Frustrating spins 1/2 on an 11-site fragment of the triangular lattice

All 11 sites have spin s = 1/2. H = Σ J Sᵢ·Sⱼ over 14 bonds:
J = 1 on 1–3, 2–4, 3–4, 3–6, 4–5, 8–9, 9–11
J = −1 on 4–6, 6–7, 7–8, 7–10, 8–11
J = x on 2–5, 6–8
As x rises from 0, bound the first point x* at which the ground state's total spin changes.

Bounds are rounded outwards (lower ones down, upper ones up), and the intercepts and slopes of the states' lines are rounded up.

Write H = A + xB. For x ≤ 0, Lieb–Mattis applies to the sublattices {1,4,6,7,8,10,11} and {2,3,5,9}, of spins 7×1/2 = 7/2 and 4×1/2 = 2, so S = 3/2. Let E be the lowest energy with S = 3/2, and F that of the other 5 sectors. Certified diagonalization (<0.1 s) gives, at x = 0:
S | multiplets | energy ≥ | slope ⟨B⟩ ≤
1/2 | 132 | −3.923 | 0.093
3/2 | 165 | −4.245 | 0.399
5/2 | 110 | −4.061 | 0.390
7/2 | 44 | −3.133 | 0.427
9/2 | 10 | −1.689 | 0.472
The one sector left out has energy ≥ 0.499.

Split B into solvable pieces:
  S₂·S₅ ≥ −(1/2)×(1/2 + 1) = −0.75
  S₆·S₈ ≥ −(1/2)×(1/2 + 1) = −0.75
So B ≥ −0.75 − 0.75 = −1.5. By Weyl, F ≥ −4.061 − 1.5x while E's state at x = 0 gives E ≤ −4.244 + 0.399x, so x* ≥ 0.183/1.899 ≥ 0.0963.

E and F are concave, so they lie above their chords and below their states' lines ⟨A⟩ + x⟨B⟩. The spin holds while one of E's lines is under F's chords, and has changed once one of F's lines is under E's chords.
x = 2: E ≥ −5.492 with line −2.818 − 1.336x, and F ≥ −5.458 (S = 1/2) with line −2.731 − 1.362x.
  −4.244 + 0.399x minus F's chord is −0.183 at 0 and 2.012 at 2, so x* ≥ 2×0.183/2.195 ≥ 0.16.
x = 1: E ≥ −4.223 with line −3.042 − 1.179x, and F ≥ −4.142 (S = 1/2) with line −2.885 − 1.256x.
  −4.244 + 0.399x minus F's chord is −0.183 at 0 and 0.297 at 1, so x* ≥ 1×0.183/0.48 ≥ 0.38.
x = 0.5: E ≥ −4.068 with line −4.209 + 0.285x, and F ≥ −3.919 (S = 1/2) with line −3.881 − 0.074x.
  [0, 0.5] is safe: at worst, at 0.5, −4.066 < −3.919.
  −4.209 + 0.285x minus F's chord is −0.1475 at 0.5 and 0.218 at 1, so x* ≥ 0.5 + 0.5×0.1475/0.3655 ≥ 0.70.
x = 0.8: E ≥ −4.011 with line −4.065 + 0.068x, and F ≥ −3.955 (S = 1/2) with line −3.826 − 0.16x.
  [0.5, 0.8] is safe: at worst, at 0.8, −4.010 < −3.955.
  [0.8, 1] is safe: at worst, where two of E's lines meet at 1.023/1.247, −4.009 < −3.975.
  [1, 2] is safe: at worst, where two of E's lines meet at 0.224/0.157, −4.724 < −4.704.

So S = 3/2 for every x up to 2, and x* is larger, if it exists. Classical spins start to cant near 0.500. Further diagonalization finds a ground state with S = 3/2 at x = 3, 5 and 10.